# Finding the square that refutes an approximate density matrix: two C–C σ bonds and one C–H σ bond of bicyclo[1.1.1]pentane

Bicyclo[1.1.1]pentane (C₅H₈, SMILES C1C2CC1C2, with its heavy atoms numbered from the left). Bond lengths in Å: C4–C5, C2–C5 1.54; C5–H13 1.09. We keep 6 electrons in 6 localized RHF/6-31G orbitals, and freeze the other 32. Filled in the mean field: 1 = σ(C2–C5), 2 = σ(C4–C5), 3 = σ(C5–H13). Empty: 4 = σ*(C5–H13), 5 = σ*(C2–C5), 6 = σ*(C4–C5). Only the repulsion integrals that round to at least 30 millihartree in size are kept, and the mean field of the others is included in h.

H = Σ h_pq E_pq + ½ Σ (pq|rs) (E_pq E_rs − δ_qr E_ps), where E_pq = a†_p↑ a_q↑ + a†_p↓ a_q↓. It is defined by these rounded integrals, in units of 5 millihartree, with h_pq = h_qp and (pq|rs) = (qp|rs) = (rs|pq). Any others are zero.
h11 = −589, h22 = −589, h33 = −587, h44 = −415, h55 = −424, h66 = −424, h12 = −43, h13 = −18, h15 = 72, h23 = −18, h26 = 72, h34 = −74, h35 = 13, h36 = 13, h45 = 3, h46 = 3, h56 = 15
(11|11) = 132, (11|22) = 82, (11|33) = 79, (11|44) = 81, (11|55) = 121, (11|66) = 82, (22|22) = 132, (22|33) = 79, (22|44) = 81, (22|55) = 82, (22|66) = 121, (33|33) = 138, (33|44) = 128, (33|55) = 81, (33|66) = 81, (44|44) = 129, (44|55) = 83, (44|66) = 83, (55|55) = 121, (55|66) = 83, (66|66) = 121
(15|15) = 31, (26|26) = 31, (34|34) = 32
(11|12) = 6, (11|26) = −16, (11|34) = 18, (11|35) = −6, (22|12) = 6, (22|15) = −16, (22|34) = 18, (22|36) = −6, (33|15) = −20, (33|26) = −20, (44|15) = −21, (44|26) = −21, (55|26) = −17, (55|34) = 20, (66|15) = −17, (66|34) = 20
(15|26) = 10, (15|34) = −8, (26|34) = −8

Proved bounds are rounded outwards. Means, estimates and other approximate numbers below are rounded one at a time, so a list of them can miss its exact total in the last digit, and one that shows as zero may just be small.

Several common approximations to the lowest energy E of 6 electrons aren't the energy of any state, so they can fall below E. When one does, its one- and two-electron density matrices must give a negative mean to some operator that is really nonnegative. The aim is to find a simple one, a square |A|² = A†A, since the same squares are what a rigorous lower bound would need.

## A trial state

H is small enough to diagonalize numerically, so we use the ground state and its energy to choose a short trial state, allowing up to six configurations and 20 determinants in all. For an upper bound, mix these configurations, where |↑2↑↓↓0⟩ means a†_1↑ a†_2↑ a†_2↓ a†_3↑ a†_4↓ a†_5↓ acting on the vacuum, and so on:
φ1 = |222000⟩
φ2 = |202002⟩ + |022020⟩
φ3 = |220200⟩
φ4 = |2↑↑↓0↓⟩ − |2↑↓↑0↓⟩ − |2↓↑↓0↑⟩ + |2↓↓↑0↑⟩ + |↑2↑↓↓0⟩ − |↑2↓↑↓0⟩ − |↓2↑↓↑0⟩ + |↓2↓↑↑0⟩
φ5 = |↑↑20↓↓⟩ − |↑↓20↓↑⟩ − |↓↑20↑↓⟩ + |↓↓20↑↑⟩
φ6 = |↑↓2020⟩ − |↓↑2020⟩ + |↑↓2002⟩ − |↓↑2002⟩
The determinant |222000⟩ has the energy −2·589 − 2·589 − 2·587 + 132 + 132 + 138 + 4·82 + 4·79 + 4·79 = −2168. By the Slater–Condon rules, the lower triangle of ⟨φi|H + 2168|φj⟩ is
φ1: 0
φ2: 62, 654
φ3: 32, 0, 351
φ4: −64, −64, −64, 3288
φ5: −40, −80, 0, 128, 1516
φ6: 0, −148, 0, 0, 60, 1296
Take ψ = 200 φ1 − 18 φ2 − 17 φ3 + 3 φ4 + 4 φ5 − 2 φ6. Then ⟨ψ|H + 2168|ψ⟩ = −416017 and ⟨ψ|ψ⟩ = 41089, so E ≤ −2168 − 416017/41089 ≤ −2178.12.

## Three approximations

For each excited configuration φk, let v be its matrix element with φ1, d its diagonal element in the matrix above, and s = ⟨φk|φk⟩. Second-order (Epstein–Nesbet) perturbation theory gives it the amplitude −v/d and lowers the energy by v²/d. Treating the excitations as independent solves each 2 × 2 problem with φ1 exactly, which lowers the energy by √((d/2s)² + v²/s) − d/2s. The coupled electron pair approximation CEPA(0) keeps the couplings between the excitations, and solves Σ_l K_kl t_l = −v_k, with K the excited configurations' block of the matrix above. Each excitation then lowers the energy by −v t. We confine all three methods to these configurations, which we picked from the single and double excitations of φ1 in the ground state.

| configuration | v | d | s | second order | independent | CEPA(0) t | −v t |
| --- | --- | --- | --- | --- | --- | --- | --- |
| φ2 | 62 | 654 | 2 | 5.8777 | 5.7757 | −0.093428 | 5.7925 |
| φ3 | 32 | 351 | 1 | 2.9174 | 2.8935 | −0.08841 | 2.8291 |
| φ4 | −64 | 3288 | 8 | 1.2457 | 1.2420 | 0.015122 | 0.9678 |
| φ5 | −40 | 1516 | 4 | 1.0554 | 1.0525 | 0.020638 | 0.8255 |
| φ6 | 0 | 1296 | 4 | 0.0000 | 0.0000 | −0.012 | 0.0000 |

The energies are about −2179.10 from second-order perturbation theory, −2178.96 from independent excitations and −2178.41 from CEPA(0). Diagonalizing gives E ≈ −2178.53 (computed, not proved), so two of them are too low. Consider second-order perturbation theory.

## Its density matrices

For u = φ1 + t φk, and E₁ the energy of φ1, ⟨u|H − E₁|u⟩ is 2tv + t²d, which is −v²/d at t = −v/d. So the method's energy is Σ w ⟨u|H|u⟩ for these unnormalized vectors u and weights w, with the amplitudes rounded:
u1 = φ1 − 0.095 φ2, with w = 1
u2 = φ1 − 0.091 φ3, with w = 1
u3 = φ1 + 0.019 φ4, with w = 1
u4 = φ1 + 0.026 φ5, with w = 1
u5 = φ1, with w = −3.031923
The last weight makes Σ w ⟨u|u⟩ = 1. With these rounded amplitudes, taking the means of all one- and two-electron operators by the same rule gives the energy −2179.10 and the occupations (1.978, 1.978, 1.981, 0.019, 0.022, 0.022), after rounding. Only φ1 has a negative weight. So a square can be negative only if it is smaller on the other vectors, taken together, than on φ1, for their lengths.

## The search

Let P_pp = a_p↓ a_p↑ and P_pq = a_q↓ a_p↑ + a_p↓ a_q↑ remove singlet pairs, let R_pq = (√2 a_q↑ a_p↑, a_q↓ a_p↑ + a_q↑ a_p↓, √2 a_q↓ a_p↓) remove a triplet pair, and let S_pq = ½ a_p† σ a_q, with σ the Pauli matrices. Write P12 for P_pq with p = 1 and q = 2, and so on, and sum a vector's square over its components. Squares of the P and R make up the D condition, those of their adjoints the Q condition, and those of the E and S the G condition. In each of the six types P, R, P†, R†, E and S, start from an operator A that annihilates φ1, and an operator B that takes φ1, or another configuration, to the same place as A takes an excited configuration. The mean of |A + cB|² is least at c = −⟨A†B⟩/⟨B†B⟩, where it is ⟨A†A⟩ − ⟨A†B⟩²/⟨B†B⟩. To find such pairs, compute these means for every A that annihilates φ1 and every B of its type that doesn't, apart from the E_pp and S_pp.

Of the 42 pairs with |⟨A†B⟩| > 0.02 and ⟨B†B⟩ > 0.1, the table has the eight with the largest ⟨A†B⟩²/⟨B†B⟩, taking at most two of each type.

| A | B | ⟨A†A⟩ | ⟨A†B⟩ | ⟨B†B⟩ | least mean |
| --- | --- | --- | --- | --- | --- |
| P55 | P11 | 0.0090 | −0.0950 | 0.9868 | −0.0001 |
| P66 | P22 | 0.0090 | −0.0950 | 0.9868 | −0.0001 |
| P11† | P55† | 0.0090 | −0.0950 | 0.9868 | −0.0001 |
| P22† | P66† | 0.0090 | −0.0950 | 0.9868 | −0.0001 |
| E15 | E51 | 0.0263 | −0.1900 | 1.9819 | 0.0081 |
| E26 | E62 | 0.0263 | −0.1900 | 1.9819 | 0.0081 |
| S15 | S51 | 0.0135 | 0.1425 | 1.4802 | −0.0002 |
| S26 | S62 | 0.0135 | 0.1425 | 1.4802 | −0.0002 |

An operator can take part in several excitations, and then it needs a partner for each. So in each type, take up to ten operators from the leading pairs, and try every set of two to four of them that has an A and a B and is connected by means above 0.02 in size. The best set is the one whose matrix of means ⟨X†Y⟩ has the lowest eigenvalue, after a penalty for each extra operator. Of the 65 sets tried, here is the best in each type, unless it has only two operators, with the lower triangle of its matrix of means.

For moving an electron:
E15: 0.0263
E26: 0.0029, 0.0263
E51: −0.1900, −0.1040, 1.9819
E62: −0.1040, −0.1900, 0.0029, 1.9819
Before rounding, its lowest eigenvalue is about −0.0140.

## A negative square

Among the best sets of each type, the most negative eigenvalue is about −0.0140, and comes from moving an electron. Rounding its eigenvector gives the square
|E15 + E26 + 0.15 E51 + 0.15 E62|²
Its matrix elements ⟨u|·|u⟩ in u1, u2, u3, u4 and u5 are about 0.01291, 0.09075, 0.10194, 0.03866 and 0.09000. With their weights these add up to about −0.02861, and exact arithmetic confirms that the sum is negative. In ψ, which is a real state, the same square has the mean 0.01132.

## Result

So it is proved that no state, pure or mixed, has these density matrices: they break the G condition. The lowest eigenvalues of the whole D, Q and G matrices, in these operators, are about −0.0001, −0.0001 and −0.0366. Imposing all three conditions and minimizing gives a lower bound of about −2178.63 (computed, not proved), which rules out the approximate energy too, by 0.47.

# The same method for two C–C σ bonds and one C–H σ bond of bicyclo[1.1.1]pentane with its C5–H13 bond stretched to 1.50 Å

Bicyclo[1.1.1]pentane (C₅H₈, SMILES C1C2CC1C2, with its heavy atoms numbered from the left), with its C5–H13 bond stretched from 1.09 to 1.50 Å. Bond lengths in Å: C4–C5, C2–C5 1.54. We keep 6 electrons in 6 localized RHF/6-31G orbitals, and freeze the other 32. Filled in the mean field: 1 = σ(C2–C5), 2 = σ(C4–C5), 3 = σ(C5–H13). Empty: 4 = σ*(C5–H13), 5 = σ*(C2–C5), 6 = σ*(C4–C5). Only the repulsion integrals that round to at least 30 millihartree in size are kept, and the mean field of the others is included in h.

H = Σ h_pq E_pq + ½ Σ (pq|rs) (E_pq E_rs − δ_qr E_ps), where E_pq = a†_p↑ a_q↑ + a†_p↓ a_q↓. It is defined by these rounded integrals, in units of 5 millihartree, with h_pq = h_qp and (pq|rs) = (qp|rs) = (rs|pq). Any others are zero.
h11 = −577, h22 = −577, h33 = −495, h44 = −427, h55 = −407, h66 = −407, h12 = −45, h13 = −12, h15 = 63, h23 = −12, h26 = 63, h34 = −84, h35 = 12, h36 = 12, h45 = 6, h46 = 6, h56 = 14
(11|11) = 133, (11|22) = 82, (11|33) = 71, (11|44) = 78, (11|55) = 122, (11|66) = 82, (22|22) = 133, (22|33) = 71, (22|44) = 78, (22|55) = 82, (22|66) = 122, (33|33) = 111, (33|44) = 109, (33|55) = 71, (33|66) = 71, (44|44) = 115, (44|55) = 78, (44|66) = 78, (55|55) = 121, (55|66) = 83, (66|66) = 121
(15|15) = 31, (26|26) = 31, (34|34) = 32
(11|12) = 6, (11|26) = −16, (11|34) = 21, (11|35) = −6, (22|12) = 6, (22|15) = −16, (22|34) = 21, (22|36) = −6, (33|15) = −16, (33|26) = −16, (44|15) = −19, (44|26) = −19, (55|26) = −17, (55|34) = 22, (66|15) = −17, (66|34) = 22
(15|26) = 10, (15|34) = −9, (26|34) = −9

Several common approximations to the lowest energy E of 6 electrons aren't the energy of any state, so they can fall below E.

## A trial state

H is small enough to diagonalize numerically, so we use the ground state and its energy to choose a short trial state, allowing up to six configurations and 20 determinants in all. For an upper bound, mix these configurations, where |2↑↑↓0↓⟩ means a†_1↑ a†_1↓ a†_2↑ a†_3↑ a†_4↓ a†_6↓ acting on the vacuum, and so on:
φ1 = |222000⟩
φ2 = |202002⟩ + |022020⟩
φ3 = |220200⟩
φ4 = |2↑↑↓0↓⟩ − |2↑↓↑0↓⟩ − |2↓↑↓0↑⟩ + |2↓↓↑0↑⟩ + |↑2↑↓↓0⟩ − |↑2↓↑↓0⟩ − |↓2↑↓↑0⟩ + |↓2↓↑↑0⟩
φ5 = |↑↑20↓↓⟩ − |↑↓20↓↑⟩ − |↓↑20↑↓⟩ + |↓↓20↑↑⟩
φ6 = |↑↓2020⟩ − |↓↑2020⟩ + |↑↓2002⟩ − |↓↑2002⟩
The determinant |222000⟩ has the energy −2·577 − 2·577 − 2·495 + 133 + 133 + 111 + 4·82 + 4·71 + 4·71 = −2025. By the Slater–Condon rules, the lower triangle of ⟨φi|H + 2025|φj⟩ is
φ1: 0
φ2: 62, 656
φ3: 32, 0, 196
φ4: −72, −72, −72, 2688
φ5: −40, −80, 0, 144, 1524
φ6: 0, −156, 0, 0, 56, 1304
Take ψ = 100 φ1 − 9 φ2 − 15 φ3 + 2 φ4 + 2 φ5 − φ6. Then ⟨ψ|H + 2025|ψ⟩ = −129100 and ⟨ψ|ψ⟩ = 10439, so E ≤ −2025 − 129100/10439 ≤ −2037.36.

## Three approximations

| configuration | v | d | s | second order | independent | CEPA(0) t | −v t |
| --- | --- | --- | --- | --- | --- | --- | --- |
| φ2 | 62 | 656 | 2 | 5.86 | 5.76 | −0.09283 | 5.76 |
| φ3 | 32 | 196 | 1 | 5.22 | 5.09 | −0.1563 | 5.00 |
| φ4 | −72 | 2688 | 8 | 1.93 | 1.92 | 0.019 | 1.37 |
| φ5 | −40 | 1524 | 4 | 1.05 | 1.05 | 0.020 | 0.80 |
| φ6 | 0 | 1304 | 4 | 0.00 | 0.00 | −0.012 | 0.00 |

The energies are about −2039.06 from second-order perturbation theory, −2038.82 from independent excitations and −2037.93 from CEPA(0). Diagonalizing gives E ≈ −2037.94 (computed, not proved), so two of them are too low. Consider second-order perturbation theory.

## Its density matrices

For u = φ1 + t φk, and E₁ the energy of φ1, ⟨u|H − E₁|u⟩ is 2tv + t²d, which is −v²/d at t = −v/d. So the method's energy is Σ w ⟨u|H|u⟩ for these unnormalized vectors u and weights w, with the amplitudes rounded:
u1 = φ1 − 0.095 φ2, with w = 1
u2 = φ1 − 0.163 φ3, with w = 1
u3 = φ1 + 0.027 φ4, with w = 1
u4 = φ1 + 0.026 φ5, with w = 1
u5 = φ1, with w = −3.053155
With these rounded amplitudes, taking the means of all one- and two-electron operators by the same rule gives the energy −2039.06 and the occupations (1.976, 1.976, 1.941, 0.059, 0.024, 0.024), after rounding. Only φ1 has a negative weight. So a square can be negative only if it is smaller on the other vectors, taken together, than on φ1, for their lengths.

## The search

Of the 42 pairs with |⟨A†B⟩| > 0.02 and ⟨B†B⟩ > 0.1, the table has the eight with the largest ⟨A†B⟩²/⟨B†B⟩, taking at most two of each type.

| A | B | ⟨A†A⟩ | ⟨A†B⟩ | ⟨B†B⟩ | least mean |
| --- | --- | --- | --- | --- | --- |
| P44 | P33 | 0.0266 | −0.1630 | 0.9676 | −0.0009 |
| P55 | P11 | 0.00903 | −0.09500 | 0.98536 | −0.0001 |
| P11† | P55† | 0.00903 | −0.09500 | 0.98536 | −0.0001 |
| P33† | P44† | 0.0266 | −0.1630 | 0.9676 | −0.0009 |
| E15 | E51 | 0.0293 | −0.1900 | 1.9820 | 0.0111 |
| E34 | E43 | 0.0648 | −0.3260 | 1.9469 | 0.0102 |
| S15 | S51 | 0.0135 | 0.1425 | 1.4780 | −0.0002 |
| S34 | S43 | 0.0399 | 0.2445 | 1.4514 | −0.0013 |

Of the 65 sets tried, here is the best in each type, unless it has only two operators, with the lower triangle of its matrix of means.

For moving an electron:
E15: 0.0293
E34: 0.0000, 0.0648
E43: 0.1080, −0.3260, 1.9469
E51: −0.1900, 0.1080, 0.0000, 1.9820
Before rounding, its lowest eigenvalue is about −0.0229.

## A negative square

Among the best sets of each type, the most negative eigenvalue is about −0.0229, and comes from moving an electron. Rounding its eigenvector gives the square
|−0.99 E15 + E34 + 0.22 E43 − 0.15 E51|²
Its matrix elements ⟨u|·|u⟩ in u1, u2, u3, u4 and u5 are about 0.105214, 0.052694, 0.080562, 0.147484 and 0.141800. With their weights these add up to about −0.04698, and exact arithmetic confirms that the sum is negative. In ψ, which is a real state, the same square has the mean 0.01987.

## Result

So it is proved that no state, pure or mixed, has these density matrices: they break the G condition. The lowest eigenvalues of the whole D, Q and G matrices, in these operators, are about −0.0009, −0.0009 and −0.0570. Imposing all three conditions and minimizing gives a lower bound of about −2038.08 (computed, not proved), which rules out the approximate energy too, by 0.98.

# The same method for two C–C σ bonds and one C–H σ bond of bicyclo[1.1.1]pentane with its C5–H13 bond stretched to 2.15 Å

Bicyclo[1.1.1]pentane (C₅H₈, SMILES C1C2CC1C2, with its heavy atoms numbered from the left), with its C5–H13 bond stretched from 1.09 to 2.15 Å. Bond lengths in Å: C4–C5, C2–C5 1.54. We keep 6 electrons in 6 localized RHF/6-31G orbitals, and freeze the other 32. Filled in the mean field: 1 = σ(C2–C5), 2 = σ(C4–C5), 3 = σ(C5–H13). Empty: 4 = σ*(C5–H13), 5 = σ*(C2–C5), 6 = σ*(C4–C5). Only the repulsion integrals that round to at least 30 millihartree in size are kept, and the mean field of the others is included in h.

H = Σ h_pq E_pq + ½ Σ (pq|rs) (E_pq E_rs − δ_qr E_ps), where E_pq = a†_p↑ a_q↑ + a†_p↓ a_q↓. It is defined by these rounded integrals, in units of 5 millihartree, with h_pq = h_qp and (pq|rs) = (qp|rs) = (rs|pq). Any others are zero.
h11 = −562, h22 = −562, h33 = −401, h44 = −418, h55 = −387, h66 = −387, h12 = −34, h13 = −4, h15 = 55, h23 = −4, h26 = 55, h34 = −89, h35 = 12, h36 = 12, h45 = 11, h46 = 11, h56 = 13
(11|11) = 134, (11|22) = 82, (11|33) = 60, (11|44) = 76, (11|55) = 122, (11|66) = 82, (22|22) = 134, (22|33) = 60, (22|44) = 76, (22|55) = 82, (22|66) = 122, (33|33) = 89, (33|44) = 88, (33|55) = 59, (33|66) = 59, (44|44) = 100, (44|55) = 75, (44|66) = 75, (55|55) = 121, (55|66) = 81, (66|66) = 121
(15|15) = 31, (26|26) = 31, (34|34) = 31
(11|26) = −16, (11|34) = 24, (11|35) = −6, (22|15) = −16, (22|34) = 24, (22|36) = −6, (33|15) = −12, (33|26) = −12, (33|34) = −6, (44|15) = −18, (44|26) = −18, (44|34) = 6, (55|26) = −17, (55|34) = 23, (66|15) = −17, (66|34) = 23
(15|26) = 10, (15|34) = −9, (26|34) = −9

Several common approximations to the lowest energy E of 6 electrons aren't the energy of any state, so they can fall below E.

## A trial state

H is small enough to diagonalize numerically, so we use the ground state and its energy to choose a short trial state, allowing up to six configurations and 20 determinants in all. For an upper bound, mix these configurations, where |2↑↑↓0↓⟩ means a†_1↑ a†_1↓ a†_2↑ a†_3↑ a†_4↓ a†_6↓ acting on the vacuum, and so on:
φ1 = |222000⟩
φ2 = |220200⟩
φ3 = |202002⟩ + |022020⟩
φ4 = |2↑↑↓0↓⟩ − |2↑↓↑0↓⟩ − |2↓↑↓0↑⟩ + |2↓↓↑0↑⟩ + |↑2↑↓↓0⟩ − |↑2↓↑↓0⟩ − |↓2↑↓↑0⟩ + |↓2↓↑↑0⟩
φ5 = |↑↑20↓↓⟩ − |↑↓20↓↑⟩ − |↓↑20↑↓⟩ + |↓↓20↑↑⟩
φ6 = |22↑↓00⟩ − |22↓↑00⟩
The determinant |222000⟩ has the energy −2·562 − 2·562 − 2·401 + 134 + 134 + 89 + 4·82 + 4·60 + 4·60 = −1885. By the Slater–Condon rules, the lower triangle of ⟨φi|H + 1885|φj⟩ is
φ1: 0
φ2: 31, 105
φ3: 62, 0, 666
φ4: −72, −72, −72, 2312
φ5: −40, 0, −80, 144, 1532
φ6: 2, 26, 0, −56, 0, 154
Take ψ = 100 φ1 − 25 φ2 − 8 φ3 + 2 φ4 + 2 φ5 + 3 φ6. Then ⟨ψ|H + 1885|ψ⟩ = −164145 and ⟨ψ|ψ⟩ = 10819, so E ≤ −1885 − 164145/10819 ≤ −1900.17.

## Three approximations

| configuration | v | d | s | second order | independent | CEPA(0) t | −v t |
| --- | --- | --- | --- | --- | --- | --- | --- |
| φ2 | 31 | 105 | 1 | 9.152 | 8.469 | −0.2929 | 9.080 |
| φ3 | 62 | 666 | 2 | 5.772 | 5.675 | −0.088665 | 5.497 |
| φ4 | −72 | 2312 | 8 | 2.242 | 2.225 | 0.01908 | 1.374 |
| φ5 | −40 | 1532 | 4 | 1.044 | 1.042 | 0.019686 | 0.787 |
| φ6 | 2 | 154 | 2 | 0.026 | 0.026 | 0.0434 | −0.087 |

The energies are about −1903.24 from second-order perturbation theory, −1902.44 from independent excitations and −1901.65 from CEPA(0). Diagonalizing gives E ≈ −1901.46 (computed, not proved), so all three are too low. Consider second-order perturbation theory.

## Its density matrices

For u = φ1 + t φk, and E₁ the energy of φ1, ⟨u|H − E₁|u⟩ is 2tv + t²d, which is −v²/d at t = −v/d. So the method's energy is Σ w ⟨u|H|u⟩ for these unnormalized vectors u and weights w, with the amplitudes rounded:
u1 = φ1 − 0.295 φ2, with w = 1
u2 = φ1 − 0.093 φ3, with w = 1
u3 = φ1 + 0.031 φ4, with w = 1
u4 = φ1 + 0.026 φ5, with w = 1
u5 = φ1 − 0.013 φ6, with w = 1
u6 = φ1, with w = −4.115053
With these rounded amplitudes, taking the means of all one- and two-electron operators by the same rule gives the energy −1903.24 and the occupations (1.976, 1.976, 1.818, 0.182, 0.024, 0.024), after rounding. Only φ1 has a negative weight. So a square can be negative only if it is smaller on the other vectors, taken together, than on φ1, for their lengths.

## The search

Of the 56 pairs with |⟨A†B⟩| > 0.02 and ⟨B†B⟩ > 0.1, the table has the eight with the largest ⟨A†B⟩²/⟨B†B⟩, taking at most two of each type.

| A | B | ⟨A†A⟩ | ⟨A†B⟩ | ⟨B†B⟩ | least mean |
| --- | --- | --- | --- | --- | --- |
| P44 | P33 | 0.08702 | −0.29500 | 0.90495 | −0.0091 |
| P55 | P11 | 0.00865 | −0.09300 | 0.98480 | −0.0001 |
| P11† | P55† | 0.00865 | −0.09300 | 0.98480 | −0.0001 |
| P33† | P44† | 0.08702 | −0.29500 | 0.90495 | −0.0091 |
| E15 | E51 | 0.03039 | −0.18600 | 1.98270 | 0.0129 |
| E34 | E43 | 0.1901 | −0.5900 | 1.8260 | −0.0005 |
| S15 | S51 | 0.0130 | 0.1395 | 1.4772 | −0.0002 |
| S34 | S43 | 0.13054 | 0.44250 | 1.35742 | −0.0137 |

Of the 73 sets tried, here is the best in each type, unless it has only two operators, with the lower triangle of its matrix of means.

For moving an electron:
E15: 0.0304
E34: 0.0000, 0.1901
E43: 0.1240, −0.5900, 1.8260
E51: −0.1860, 0.1240, 0.0000, 1.9827
Before rounding, its lowest eigenvalue is about −0.0495.

## A negative square

Among the best sets of each type, the most negative eigenvalue is about −0.0495, and comes from moving an electron. Rounding its eigenvector gives the square
|−0.92 E15 + E34 + 0.38 E43 − 0.15 E51|²
Its matrix elements ⟨u|·|u⟩ in u1, u2, u3, u4, u5 and u6 are about 0.063366, 0.302490, 0.234349, 0.339280, 0.334589 and 0.333800. With their weights these add up to about −0.09953, and exact arithmetic confirms that the sum is negative. In ψ, which is a real state, the same square has the mean 0.04418.

## Result

So it is proved that no state, pure or mixed, has these density matrices: they break the G condition. The lowest eigenvalues of the whole D, Q and G matrices, in these operators, are about −0.0107, −0.0107 and −0.0915. Imposing all three conditions and minimizing gives a lower bound of about −1901.71 (computed, not proved), which rules out the approximate energy too, by 1.53.

# The same method for 6 electrons in 5 orbitals of diaziridine with its C–H5 bond stretched to 2.40 Å

Diaziridine (CH₄N₂, SMILES C1NN1, with its heavy atoms numbered from the left), with its C–H5 bond stretched from 1.09 to 2.40 Å. Bond lengths in Å: C–N2 1.43. We keep 6 electrons in 5 delocalized RHF/def2-SVP orbitals, named by their main parts, and freeze the other 18. Filled in the mean field: 1 = σ(C–N2) + sp(N2), 2 = σ(C–N2) − sp(N2), 3 = σ(C–H5). Empty: 4 = σ*(C–H5), 5 = σ*(C–N2). Only the repulsion integrals that round to at least 30 millihartree in size are kept, and the mean field of the others is included in h.

H = Σ h_pq E_pq + ½ Σ (pq|rs) (E_pq E_rs − δ_qr E_ps), where E_pq = a†_p↑ a_q↑ + a†_p↓ a_q↓. It is defined by these rounded integrals, in units of 10 millihartree, with h_pq = h_qp and (pq|rs) = (qp|rs) = (rs|pq). Any others are zero.
h11 = −317, h22 = −265, h33 = −178, h44 = −182, h55 = −217, h13 = 3, h14 = 3, h15 = 19, h23 = 16, h24 = 3, h25 = 1, h34 = −36, h35 = −3, h45 = −12
(11|11) = 73, (11|22) = 54, (11|33) = 28, (11|44) = 34, (11|55) = 64, (22|22) = 61, (22|33) = 26, (22|44) = 29, (22|55) = 50, (33|33) = 39, (33|44) = 40, (33|55) = 31, (44|44) = 46, (44|55) = 38, (55|55) = 64
(12|12) = 7, (15|15) = 14, (23|23) = 5, (24|24) = 3, (25|25) = 5, (34|34) = 15, (45|45) = 3
(11|15) = −8, (11|23) = −5, (11|25) = 4, (11|34) = 12, (11|45) = 3, (22|12) = −6, (22|15) = −9, (22|23) = −10, (22|24) = −3, (22|25) = −3, (22|34) = 9, (22|35) = 3, (22|45) = 4, (33|12) = 3, (33|15) = 3, (33|23) = 4, (33|34) = −3, (44|12) = 4, (44|15) = 5, (44|23) = 5, (44|24) = 4, (44|25) = 4, (55|12) = 3, (55|23) = −4, (55|25) = 3, (55|34) = 13
(12|15) = 5, (12|23) = 3, (12|24) = 3, (15|23) = 4, (15|24) = 4, (15|25) = 4, (15|35) = −3, (23|24) = 3, (23|25) = 3, (24|25) = 3, (24|34) = 4

Several common approximations to the lowest energy E of 6 electrons aren't the energy of any state, so they can fall below E.

## A trial state

H is small enough to diagonalize numerically, so we use the ground state and its energy to choose a short trial state, allowing up to six configurations and 20 determinants in all. For an upper bound, mix these configurations, where |2↑↓20⟩ means a†_1↑ a†_1↓ a†_2↑ a†_3↓ a†_4↑ a†_4↓ acting on the vacuum, and so on:
φ1 = |22200⟩
φ2 = |22020⟩
φ3 = |02202⟩
φ4 = |2↑↓20⟩ − |2↓↑20⟩
φ5 = |↑↑2↓↓⟩ − |↑↓2↑↓⟩ − |↓↑2↓↑⟩ + |↓↓2↑↑⟩
φ6 = |↑↓202⟩ − |↓↑202⟩
The determinant |22200⟩ has the energy −2·317 − 2·265 − 2·178 + 73 + 61 + 39 + 4·54 + 4·28 + 4·26 − 2·7 − 2·5 = −939. By the Slater–Condon rules, the lower triangle of ⟨φi|H + 939|φj⟩ is
φ1: 0
φ2: 15, 39
φ3: 14, 0, 191
φ4: −8, 4, 0, 122
φ5: 16, 0, 16, 0, 598
φ6: −8, 0, 4, 0, 4, 334
Take ψ = 200 φ1 − 66 φ2 − 14 φ3 + 14 φ4 − 5 φ5 + 5 φ6. Then ⟨ψ|H + 939|ψ⟩ = −318580 and ⟨ψ|ψ⟩ = 45094, so E ≤ −939 − 318580/45094 ≤ −946.06.

## Three approximations

| configuration | v | d | s | second order | independent | CEPA(0) t | −v t |
| --- | --- | --- | --- | --- | --- | --- | --- |
| φ2 | 15 | 39 | 1 | 5.77 | 5.10 | −0.3927 | 5.89 |
| φ3 | 14 | 191 | 1 | 1.03 | 1.02 | −0.0717 | 1.00 |
| φ4 | −8 | 122 | 2 | 0.52 | 0.52 | 0.0784 | 0.63 |
| φ5 | 16 | 598 | 4 | 0.43 | 0.43 | −0.025 | 0.40 |
| φ6 | −8 | 334 | 2 | 0.19 | 0.19 | 0.025 | 0.20 |

The energies are about −946.94 from second-order perturbation theory, −946.26 from independent excitations and −947.12 from CEPA(0). Diagonalizing gives E ≈ −947.02 (computed, not proved), so one of them is too low. Consider CEPA(0).

## Its density matrices

The linear equations make ⟨u|H − E₁|u⟩ stationary, for u = φ1 + Σ t φ and E₁ the energy of φ1, and its value is then Σ v t. So the method's energy is Σ w ⟨u|H|u⟩ for these unnormalized vectors u and weights w, with the amplitudes rounded:
u1 = φ1 − 0.393 φ2 − 0.072 φ3 + 0.078 φ4 − 0.025 φ5 + 0.025 φ6, with w = 1
u2 = φ1, with w = −0.175551
With these rounded amplitudes, taking the means of all one- and two-electron operators by the same rule gives the energy −947.12 and the occupations (1.986, 1.984, 1.679, 0.336, 0.015), after rounding. Only φ1 has a negative weight. So a square can be negative only if it is smaller on u1 than on φ1, for their lengths.

## The search

Of the 30 pairs with |⟨A†B⟩| > 0.02 and ⟨B†B⟩ > 0.1, the table has the eight with the largest ⟨A†B⟩²/⟨B†B⟩, taking at most two of each type.

| A | B | ⟨A†A⟩ | ⟨A†B⟩ | ⟨B†B⟩ | least mean |
| --- | --- | --- | --- | --- | --- |
| P44 | P23 | 0.1666 | −0.1560 | 1.6874 | 0.1522 |
| P44 | P33 | 0.1666 | −0.3930 | 0.8334 | −0.0187 |
| P23† | P44† | 0.0243 | −0.1560 | 0.8309 | −0.0050 |
| P33† | P44† | 0.15445 | −0.39300 | 0.83088 | −0.0314 |
| E24 | E43 | 0.01717 | −0.15600 | 1.66427 | 0.0025 |
| E34 | E43 | 0.3211 | −0.7860 | 1.6643 | −0.0501 |
| S34 | S42 | 0.2408 | 0.1170 | 1.2454 | 0.2298 |
| S34 | S43 | 0.2408 | 0.5895 | 1.2482 | −0.0376 |

Of the 84 sets tried, here is the best in each type, unless it has only two operators, with the lower triangle of its matrix of means.

For removing a singlet pair:
P44: 0.1666
P33: −0.3930, 0.8334
P23: −0.1560, 0.0000, 1.6874
Before rounding, its lowest eigenvalue is about −0.0271.

## A negative square

Among the best sets of each type, the most negative eigenvalue is about −0.0412, and comes from moving an electron. Rounding its eigenvector gives the square
|E34 + 0.46 E43|²
Its matrix elements ⟨u|·|u⟩ in u1 and u2 are about 0.024398 and 0.423200. With their weights these add up to about −0.04990, and exact arithmetic confirms that the sum is negative. In ψ, which is a real state, the same square has the mean 0.04145.

## Result

So it is proved that no state, pure or mixed, has these density matrices: they break the G condition. The lowest eigenvalues of the whole D, Q and G matrices, in these operators, are about −0.0271, −0.0291 and −0.0544. Imposing all three conditions and minimizing gives a lower bound of about −947.33 (computed, not proved), which is 0.21 below the approximate energy. So these squares rule out the method's density matrices, but this bound doesn't rule out its energy.